A spin-1 Coulomb problem with Rashba coupling, in a Zeeman field

In effective atomic units, H = ½p² + ½(S_xp_y − S_yp_x) − 0.25S_z − 1/r, with spin-1 matrices S. Enclose E, the lowest level with J_z = L_z + S_z = 1, in the 2D continuum.

Bounds, including intermediate ones, are rounded outwards (lower ones down, upper ones up), and each ε up to which W ≥ 0 is proved is rounded down. Gaps and percentages come from the printed numbers.

Without the attraction, H₀ has the lowest band ½p² − √((½p_y)² + (½p_x)² + 0.25²). At its minimum the spin lies along the field, and the energy is E₀ = −0.25.

Absorbing the coupling into a matrix gauge field costs at most (0.25 + 0.25)/2, so the diamagnetic inequality gives E ≥ −2 − 0.25 − 0.25 = −2.5. Giving 0.4p² to the attraction puts its lowest level in this sector, n = 1/2, at −2/0.8. Then the band of H₀ − 0.4p² starts at −0.5²/0.4 − 0.2·0.25²/0.5 = −0.65. Together, E ≥ −3.150. From above, the trial function e^(−λr) with n, m, spin = 1/2, 0, +1 has ⟨H⟩ = 0.5λ² − 2λ − 0.25, and λ = 2 gives E ≤ −2.25.

To prove E ≥ ε, show that H − ε has no negative eigenvalue. For a share t of the kinetic energy, write H − ε = [t(p² + λ²)/2 − 1/r] + W. The bracket is diagonal in the Sturmians, which are Coulomb functions with the common exponent λ and ⟨1/r⟩ = 1. Its entries are tλn − 1, with n = radial nodes + |m| + ½, so only the first few are negative. If W ≥ 0, then W ≥ WP(PWP)⁻¹PW for any projector P (Aronszajn), and with P on a few Sturmians that leaves a finite matrix. For one function φ, with w = ⟨s, Wφ⟩ on each Sturmian s, the determinant changes sign, so that one negative eigenvalue is lifted, if ⟨φ, Wφ⟩ + Σw²/(tλn − 1) < 0. Sturmians left out of a table have w = 0.

Take t = 0.76, λ = 2.2 and ε = −2.391. Then the band of H₀ − 0.38p² starts at −0.5²/0.48 − 0.24·0.25²/0.5 ≥ −0.55084. That is at least ε + tλ²/2 = −0.5518, so W ≥ 0. For the single Sturmian φ with n, m, spin = 1/2, 0, +1,
  Wφ = [0.264/r − 0.029 + ½(S_xp_y − S_yp_x) − 0.25S_z]φ.
The table has each operator's element between s and φ at λ = 1. By scaling, w is their sum with the weights −0.029/2.2 ≈ −0.0131818, 0.5 and −0.25/2.2 ≈ −0.113636, plus 0.264 for s = φ.
s (n, m, spin) | overlap | S_xp_y − S_yp_x | S_z | w | tλn − 1 | w²/(tλn − 1)
1/2, 0, +1 | 1/2 | 0 | 1/2 | 0.20059 | −0.164 | −0.24534
3/2, 0, +1 | −1/2 | 0 | −1/2 | 0.063409 | 1.508 | 0.0026662
3/2, 1, 0 | 0 | 1/2 | 0 | 0.25000 | 1.508 | 0.041446
The last column and ⟨φ, Wφ⟩ = 0.20059 add up to −6.4e-4 < 0. That lifts the bracket's only negative entry, so E ≥ −2.391.

A mixture φ = Σ c·s does better, at t = 0.82, λ = 2 and ε = −2.37. Then the band of H₀ − 0.41p² starts at −0.5²/0.36 − 0.18·0.25²/0.5 ≥ −0.71695. That covers ε + tλ²/2 = −0.73. With ⟨X⟩ for ⟨s, Xφ⟩ at λ = 2,
  w = ⟨s, Wφ⟩ = 0.36·n·c + 0.37⟨1⟩ + 0.5⟨S_xp_y − S_yp_x⟩ − 0.25⟨S_z⟩.
s (n, m, spin) | c | ⟨1⟩ | ⟨S_xp_y − S_yp_x⟩ | ⟨S_z⟩ | w | tλn − 1 | w²/(tλn − 1)
1/2, 0, +1 | 10 | 2.5000 | −0.50000 | 2.5000 | 1.8500 | −0.18 | −19.014
3/2, 0, +1 | 0 | −2.5000 | 0 | −2.5000 | −0.30000 | 1.46 | 0.0616
3/2, 1, 0 | −1 | −0.75000 | 5.0000 | 0 | 1.6825 | 1.46 | 1.9389
5/2, 0, +1 | 0 | 0 | 0.50000 | 0 | 0.25000 | 3.1 | 0.0202
5/2, 1, 0 | 0 | 0.43301 | 0 | 0 | 0.16021 | 3.1 | 0.00828
5/2, 2, −1 | 0 | 0 | −1.22474 | 0 | −0.61237 | 3.1 | 0.121
Here Σ cw = 16.82 and the last column sums to −16.86. Their total is negative, so E ≥ −2.37.

Now P takes all Sturmians with n ≤ N. The upper bound is Rayleigh–Ritz's in the same shells, with its own λ, and both are checked in interval arithmetic.
N | functions | λ | t | lower | upper | gap/binding | seconds, given λ
1/2 | 1 | 2.2 | 0.76 | −2.391 | −2.25 | 0.067 | 0.009
3/2 | 3 | 2.1 | 0.79 | −2.36744 | −2.3620 | 0.0026 | 0.009
5/2 | 6 | 2.2 | 0.754 | −2.3668190 | −2.366774 | 2.1e-5 | 0.01
9/2 | 12 | 2.2 | 0.75 | −2.366813579 | −2.366813567 | 5.7e-9 | 0.009
The binding energy obeys 2.116813567 ≤ E₀ − E ≤ 2.116813579, and relative gaps use its lower end. The earlier lower bounds fall short of the best upper one by 6.3% (diamagnetic inequality), 37% (shared kinetic energy), 1.1% (one-function projection) and 0.15% (mixture).

Perturbation theory from −2 adds −0.25 at first order, and −0.125 (|m| = 1) at second order. Its total, −2.37500, is below the best lower bound by 0.39% of the binding energy.

At N = 5/2 and λ = 2.2, a small t leaves more Sturmians with tλn < 1, and a large t makes W ≥ 0 fail sooner:
t | 1/(tλ) | W ≥ 0 is proved up to ε = | lower
0.08 | 5.68 | −0.445 | none found
0.2 | 2.27 | −0.741 | −2.36723
0.4 | 1.14 | −1.252 | −2.366890
0.754 | 0.603 | −2.364 | −2.3668190
0.87 | 0.522 | −3.084 | −3.084

The best Ritz function's moments (uncertified), with the first trial's in brackets, are ⟨1/r⟩ ≈ 4.02 (4.00), ⟨r⟩ ≈ 0.497 (0.500), ⟨S_xp_y − S_yp_x⟩ ≈ −0.476 (0) and ⟨S_z⟩ ≈ 0.961 (1.00). The weights of abs(m) = 0, 1 and 2 are 0.9617, 0.0373 and 0.0010.

Other levels, bounded the same way:
sector | level | lower | upper | level − E ≥ | ≤
J_z = 0 | 1 | −2.2418 | −2.2417 | 0.1250 | 0.1252
J_z = 2 | 1 | −0.5982 | −0.5981 | 1.7686 | 1.7688
J_z = −1 | 1 | −1.8915 | −1.8914 | 0.4753 | 0.4755

The sector's lowest level of H + gS_z is concave in g, and its slope is the mean ⟨S_z⟩. So the chords between lower bounds at ±g and E ≤ −2.366813567 enclose that mean.
g | lower at g | lower at −g | mean ≥ | ≤
0.07 | −2.299642001 | −2.434136483 | 0.9595 | 0.9618
0.007 | −2.360089381 | −2.373539288 | 0.96059 | 0.96082
0.0008 | −2.366045022 | −2.367582155 | 0.960681 | 0.960735